Nine strictly correlated electrons in a Gaussian dot with an exponential core

In the continuous plane, nine electrons have a density ρ that is the sum of a part ∝ exp(−2r), holding 1, and a part ∝ exp(−r²/4), holding 8. Pairs at distance d repel with w = 1/d. V is the least mean repulsion of any plan, a joint distribution of the 9 positions with density ρ.

Bounds on V are rounded outwards (lower ones down, upper ones up), and percentages come from the printed numbers unless stated otherwise.

A first bound uses only ∫r²ρ = 1·1.5 + 8·4 = 33.5. As Σ_{i<j} d² = 9Σ|r_i|² − |Σr_i|², the mean d² of the 36 pairs is at most (1/4)·33.5 = 8.375, and since w is falling and convex in d², V is at least 36 times w at that d²: V ≥ 12.4.

Upper bounds. The mean number N(r) within r is 1, 2, … at r = 0.591, 0.899, 1.17, 1.44, 1.71, 2.01, 2.38, 2.90. Cut ρ into 1800 thin annuli of equal weight, deal them into 200 equally likely configurations, optimize each one's angles and rotate it at random. Placing electrons at N(r) = t, 1 + t, 2 + t, … for 0 < t < 1 gives V ≤ 16.5884, the zigzag t, 2 − t, 2 + t, 4 − t, 4 + t, … gives 16.5044, and annealing the deal gives 16.4860 (6 s).

Lower bounds. Suppose w ≥ g = u(r) + u(r′) + Σ_{l≤L} K_l(r, r′) cos lθ at all radii and mutual angles θ, where each kernel K_l is positive semidefinite. Summed over all pairs and self-pairs, its term is a sum of squared multipole moments, which average at least those of ρ (zero for l > 0). So V ≥ 8∫ρu + ½∬ρρK₀ − ½Σ∫ρK_l(r, r). A semidefinite program finds g in 18 radial splines, and interval arithmetic checks it everywhere, lowering it slightly where needed. Gaps to the best plan are relative to its repulsion:
L | unknowns | V ≥ | gap | time | g at r = r′ = 1.6
0 | 171 | 12.4847 | 24% | 5 s | 0.312
1 | 342 | 15.4046 | 6.6% | 6 s | 0.437 + 0.170 cos θ
2 | 513 | 16.2187 | 1.6% | 6 s | 0.507 + 0.268 cos θ + 0.073 cos 2θ
3 | 684 | 16.4453 | 0.25% | 8 s | 0.549 + 0.331 cos θ + 0.117 cos 2θ + 0.033 cos 3θ
4 | 855 | 16.4737 | 0.075% | 10 s | 0.566 + 0.355 cos θ + 0.137 cos 2θ + 0.046 cos 3θ + 0.010 cos 4θ
6 | 1197 | 16.4746 | 0.069% | 13 s | 0.565 + 0.356 cos θ + 0.137 cos 2θ + 0.046 cos 3θ + 0.009 cos 4θ
Terms of g under 0.0005 in size are left out.

So 16.4746 ≤ V ≤ 16.4860. What follows is uncertified. In the best plan, multipole fluctuations account for 2% of the unrounded gap (l = 0), 11% (l = 1), 8% (l = 2), 16% (l = 3), 3% (l = 4) and 2% (l = 5). The rest is any other l, w − g on the plan's pairs, and discretization.

The bound's derivative approximates the Kantorovich potential v = δV/δρ; a trap −v would balance the repulsion. The last three columns are averages over the best plan, for an electron at r and for the count within r:
r | N(r) | ρ | v − v(3.9) | r² × outward force | distance to nearest neighbour | count's variance
0.24 | 0.20 | 1.0 | 3.81 | 0.03 | 1.1 | 0.16
0.44 | 0.60 | 0.87 | 3.66 | 0.18 | 1.1 | 0.24
0.74 | 1.46 | 0.70 | 3.33 | 0.69 | 1.1 | 0.28
0.99 | 2.33 | 0.59 | 2.99 | 1.39 | 1.2 | 0.45
1.2 | 3.11 | 0.50 | 2.68 | 2.17 | 1.2 | 0.15
1.5 | 4.24 | 0.39 | 2.24 | 3.29 | 1.3 | 0.44
1.7 | 4.97 | 0.33 | 1.95 | 4.05 | 1.4 | 0.10
1.9 | 5.65 | 0.27 | 1.68 | 4.70 | 1.6 | 0.23
2.2 | 6.55 | 0.20 | 1.32 | 5.51 | 1.7 | 0.31
2.6 | 7.49 | 0.12 | 0.902 | 6.33 | 1.9 | 0.27
3.2 | 8.37 | 0.050 | 0.414 | 7.08 | 2.3 | 0.23
3.9 | 8.82 | 0.014 | 0 | 7.50 | 2.9 | 0.15

How closely the rounded series for g follow w at r = r′ = 1.6:
θ | w | L = 1 | L = 2 | L = 4 | L = 6
15° | 2.394 | 0.601 | 0.829 | 1.065 | 1.065
30° | 1.207 | 0.584 | 0.776 | 0.937 | 0.937
45° | 0.817 | 0.557 | 0.697 | 0.774 | 0.775
60° | 0.625 | 0.522 | 0.605 | 0.624 | 0.624
75° | 0.513 | 0.481 | 0.513 | 0.512 | 0.510
90° | 0.442 | 0.437 | 0.434 | 0.439 | 0.437
105° | 0.394 | 0.393 | 0.374 | 0.393 | 0.391
120° | 0.361 | 0.352 | 0.337 | 0.361 | 0.360
150° | 0.324 | 0.290 | 0.311 | 0.322 | 0.321
180° | 0.312 | 0.267 | 0.312 | 0.312 | 0.309

Each program's dual is a relaxed pair distribution. In any plan 9 + 2⟨Σ_{i<j} cos lθ⟩ is a mean square, but these distributions need to keep it nonnegative only for l ≤ L:
l | L = 1 | L = 2 | L = 4 | L = 6 | plan
1 | 0.4 | 0.1 | 0.2 | 0.2 | 0.1
2 | −57 | 2.0 | 0.3 | 0.3 | 0.2
3 | 30 | −45 | 5 | 5 | 4
4 | 64 | 37 | 4 | 2.7 | 1.7
5 | −22 | 7 | 2.7 | 5 | 0.8
6 | −29 | 41 | 41 | 41 | 36

Some of the plan's configurations, as radii and angles from the outermost, with their repulsion before rounding:
3.6 at 0°, 2.7 at 168°, 2.4 at 87°, 1.8 at 265°, 1.3 at 326°, 1.2 at 207°, 1.2 at 39°, 0.97 at 127°, 0.17 at 291°: repulsion 16.3
3.6 at 0°, 2.6 at 150°, 2.1 at 76°, 1.9 at 255°, 1.5 at 315°, 1.3 at 197°, 1.0 at 25°, 0.84 at 118°, 0.30 at 271°: repulsion 16.4
2.9 at 0°, 2.9 at 138°, 2.1 at 249°, 2.0 at 69°, 1.5 at 308°, 1.5 at 190°, 0.86 at 19°, 0.85 at 119°, 0.40 at 250°: repulsion 16.6
4.0 at 0°, 2.3 at 131°, 2.1 at 241°, 1.8 at 65°, 1.7 at 304°, 1.3 at 185°, 1.0 at 7°, 0.62 at 107°, 0.48 at 261°: repulsion 16.4
2.9 at 0°, 2.6 at 125°, 2.3 at 240°, 1.7 at 62°, 1.6 at 301°, 1.5 at 182°, 0.82 at 4°, 0.68 at 116°, 0.56 at 246°: repulsion 16.7